Zero-point isotope shift between ⁷²Ge⁸⁰Se and ⁷⁴Ge⁸⁰Se

The ¹Σ⁺ state of ⁷²Ge⁸⁰Se, not rotating, is modelled in cm⁻¹ on the whole line by

H = −0.872843 d²/dx² + V, V = 47260y² − 500y³ + 1500y⁴ − 1000y⁵, y = 1 − e⁻ˣ < 1.

Here x = 1.4(r − 2.159) for a bond length r in Å, and the reduced mass 37.8544 u gives the kinetic coefficient K = 0.872843. V was fitted to CCSD(T)/def2-TZVPP energies from 1.95 to 2.46 Å (rms error 1 cm⁻¹ about its unrounded minimum) and made to keep a single well outside that range; the rounded numbers define H.

For ⁷⁴Ge⁸⁰Se (reduced mass 38.401 u) V is the same and K = 0.860419. With E(K) the lowest eigenvalue, bound Δ = E(0.872843) − E(0.860419), and the rms spread of r in ⁷²Ge⁸⁰Se. All claims are about this model, not about experiment.

Bounds, including derived ones and any figure marked "at least", are rounded outwards (lower ones down, upper ones up). Percentages of Δ come from the printed bounds, and ⟨V⟩ is the printed upper bound less the kinetic energy.

Sturm's theorem gives V ≥ 47210y², a Morse curve, so at each K used below

E(K) ≥ √(47210K) − K/4.

This is 202.776 for ⁷²Ge⁸⁰Se and 201.329 for ⁷⁴Ge⁸⁰Se. The state exp(−px − be⁻ˣ) has kinetic energy Kp/2. For ⁷²Ge⁸⁰Se, p = 232.19 and b = 232.7 give 101.3327081 and ⟨V⟩ ≈ 101.5698527, so E ≤ 202.9025608, with energy variance 0.02345. For ⁷⁴Ge⁸⁰Se, p = 233.89 and b = 234.4 give 100.6217000 and ⟨V⟩ ≈ 100.8330470, so E ≤ 201.4547470, with energy variance 0.02030. From V ≥ 47000y², the next levels are at least 605.6 and 601.3. Temple's inequality subtracts 0.02345/402.70 and 0.02030/399.85, leaving the lower bounds 202.9025025 and 201.4546961.

Subtracting gives 1.32 ≤ Δ ≤ 1.58 with the Morse bound. But H is linear in K, so E(K) is concave, and the slope Δ/0.012424 lies between those of chords reaching a distance h further out on either side, to fictitious masses. Errors in E are then multiplied by 0.012424/h, while curvature costs more as h grows. With h = 0.1, the Morse formula gives E(0.972843) ≥ 214.064 and E(0.760419) ≥ 189.281, so

(214.064 − 202.9025608)/0.1 ≤ Δ/0.012424 ≤ (201.454747 − 189.281)/0.1, or 1.38 ≤ Δ ≤ 1.52.

The table repeats this with three grades of bound on E, each also calculated at the fictitious masses. The last multiplies the trial state by a sextic in y (5 ms per mass), which gives [202.9025398, 202.9025399] and [201.4547292, 201.4547293] for the two real ones.

Δ from | Morse | Temple | Temple, 7 functions
subtraction | [1.32, 1.58] | [1.44775, 1.44787] | [1.4478105, 1.4478107]
h = 0.4 | [1.30, 1.69] | [1.30, 1.68] | [1.30, 1.68]
h = 0.1 | [1.38, 1.52] | [1.403, 1.498] | [1.403, 1.498]
h = 0.03 | [1.37, 1.52] | [1.430, 1.466] | [1.430, 1.466]
h = 0.009 | [1.26, 1.63] | [1.438, 1.457] | [1.438, 1.457]
h = 0.002 | [0.6, 2.3] | [1.441, 1.455] | [1.441, 1.454]

With the Morse bound, chords at h = 0.1 narrow the width from 18% of Δ to 9.7%. With Temple's, subtraction (0.0083% of Δ) beats the best chords (0.97%, at h = 0.002). With 7 functions, subtraction (1.4×10⁻⁵% of Δ) beats the best chords (0.90%, at h = 0.002). The table's best ends give 1.4478105 ≤ Δ ≤ 1.4478107 cm⁻¹. The harmonic rule √47260·(√0.872843 − √0.860419) = 1.450654 is too high by at least 0.0028; less the Morse term 0.012424/4 it is 1.447548, too low by at least 0.00026.

The slope dE/dK is ⟨−d²/dx²⟩. Chords to K = 0.872843 ± 0.0009, with 11 functions, put it between 116.086 and 116.147, so Heisenberg's inequality gives Var x ≥ 1/(4·116.147). In the other direction, the sum rule Σₙ(Eₙ − E₀)|x₀ₙ|² = 0.872843 gives Var x ≤ 0.872843/(E₁ − E₀). From V ≥ 47200y², E₂ ≥ 1009, and Lehmann's method with 10 functions proves E₁ − E₀ ≥ 404.513. Dividing by the scale 1.4 Å⁻¹, the rms spread of r in ⁷²Ge⁸⁰Se lies in [3.3138, 3.3180] pm. A grid solution has 3.3162 pm, with 0.22% of the sum rule beyond n = 1 (both uncertified). The harmonic value 3.31106 pm is too low by at least 0.0027 pm.

Gaps and ratios use the printed bounds unless stated. Intermediate decimals and uncertified values are each rounded from full precision.